Barta's bound for the Heisenberg model on a 16-site fragment of the honeycomb lattice

For 16 spins 1/2, H = Σ Sᵢ·Sⱼ over 17 bonds: 1–2, 1–4, 3–4, 3–5, 4–6, 5–8, 6–7, 6–9, 8–9, 8–10, 9–11, 10–13, 11–12, 11–14, 13–14, 14–15, 15–16. Bound the lowest energy E with total Sᶻ = 1, and the step from E to the lowest energy with Sᶻ = 2.

Bounds are rounded outwards (lower ones down, upper ones up) unless marked “about”. Errors and the step's range come from the printed bounds.

Rotating the sublattice {1,3,6,8,11,13,15} by π about z (Marshall) makes every exchange element −1/2, so E ≥ min Hψ/ψ for any ψ > 0 on the 11,440 configurations with 7 spins down. By Lieb–Mattis the ground state has spin (9 − 7)/2 = 1, so E is its energy. If a counts antiparallel bonds, ψ = 1 has Hψ/ψ = 4.25 − a. As a is at most 17 and averages 17×2×7×9/(16×15) = 357/40, −12.75 ≤ E ≤ −4.675.

Take ψ = tᵃ with t = 1.35. Exchanging an antiparallel bond's spins adds −½t^(the change in a) to the diagonal energy. The worst configuration at each a:
a | configurations | down spins of the worst | Hψ/ψ
17 | 1 | {1,3,6,8,11,13,15} | −4.25 − ½(2t⁻¹ + 4t⁻² + 6t⁻³ + 5t⁻⁴) ≥ −8.061
16 | 2 | {2,3,6,8,11,13,15} | −3.75 − ½(t + 2t⁻¹ + 5t⁻² + 4t⁻³ + 4t⁻⁴) ≥ −7.953
15 | 15 | {1,3,7,8,11,13,15} | −3.25 − ½(t² + 4t⁻¹ + 5t⁻² + 4t⁻³ + t⁻⁴) ≥ −7.978
14 | 88 | {2,4,5,6,10,11,15} | −2.75 − ½(3 + 7t⁻¹ + 4t⁻²) ≥ −7.940
13 | 284 | {1,3,6,9,11,13,15} | −2.25 − ½(t⁴ + 4 + 2t⁻¹ + 2t⁻² + 4t⁻³) ≥ −8.014
12 | 702 | {2,3,6,9,11,13,15} | −1.75 − ½(t⁴ + t + 5 + 2t⁻¹ + t⁻² + 2t⁻³) ≥ −8.008
11 | 1360 | {2,3,6,9,11,13,16} | −1.25 − ½(t⁴ + 2t + 6 + 2t⁻¹) ≥ −8.002
10 | 1980 | {1,4,6,8,10,12,15} | −0.75 − ½(t³ + 2t² + 3t + 3 + t⁻¹) ≥ −7.699
9 | 2215 | {1,5,7,8,10,12,15} | −0.25 − ½(t⁴ + 4t² + 2t + 2t⁻¹) ≥ −7.647
8 | 2046 | {1,4,6,8,9,10,15} | 0.25 − ½(t⁴ + 2t³ + 2t² + 2t + t⁻¹) ≥ −7.414
7 | 1493 | {3,4,6,9,11,13,14} | 0.75 − ½(t⁴ + 2t³ + 4t²) ≥ −7.017
6 | 820 | {3,4,6,7,10,12,13} | 1.25 − ½(t⁴ + 3t³ + 2t²) ≥ −5.924
5 | 328 | {1,2,5,8,9,11,12} | 1.75 − ½(2t⁴ + 2t³ + t²) ≥ −4.944
4 | 90 | {1,2,4,6,9,11,12} | 2.25 − ½(2t⁴ + t³ + t²) ≥ −3.213
3 | 14 | {1…5,8,10} | 2.75 − ½(2t⁴ + t²) ≥ −1.483
2 | 2 | {1…7} | 3.25 − ½(t⁴ + t³) ≥ 0.359
So E ≥ −8.061. Raising t worsens the row a = 13, and lowering it a = 17. Numerically, those values of a hold 19% and 10% of the true state's weight.

For comparison, H is the sum of the stars of 2 and 3 bonds around {1,3,6,8,11,13,15}, with the minima −(2 + 2)/4 and −(3 + 2)/4, so E ≥ −4×1 − 3×1.25 = −7.75.

The eigenvector certifies −7.10497 ≤ E ≤ −7.10496. Barta's and Rayleigh's bounds, each optimized, with parameters counted after symmetry and errors relative to that upper end:
  tᵃ (1 parameter): −8.027 (13%) and −6.549 (7.8%)
  a factor per bond and site (17 parameters, 0.2 s): −7.565 (6.5%) and −6.867 (3.3%)
  + pairs at distance 2 (30 parameters, 0.3 s): −7.478 (5.3%) and −6.996 (1.5%)
  + all pairs (63 parameters, 1 s): −7.343 (3.4%) and −7.067 (0.53%)
Rayleigh's best t is about 1.614, and at its unrounded value Barta's bound is about −12.1.

With 6 spins down, such functions give [−6.631, −6.345]. So by them alone the step lies between −6.631 + 7.067 = 0.436 and −6.345 + 7.343 = 0.998. That sector's eigenvector certifies [−6.37383, −6.37382], and the two eigenvectors narrow the difference to [0.73113, 0.73115].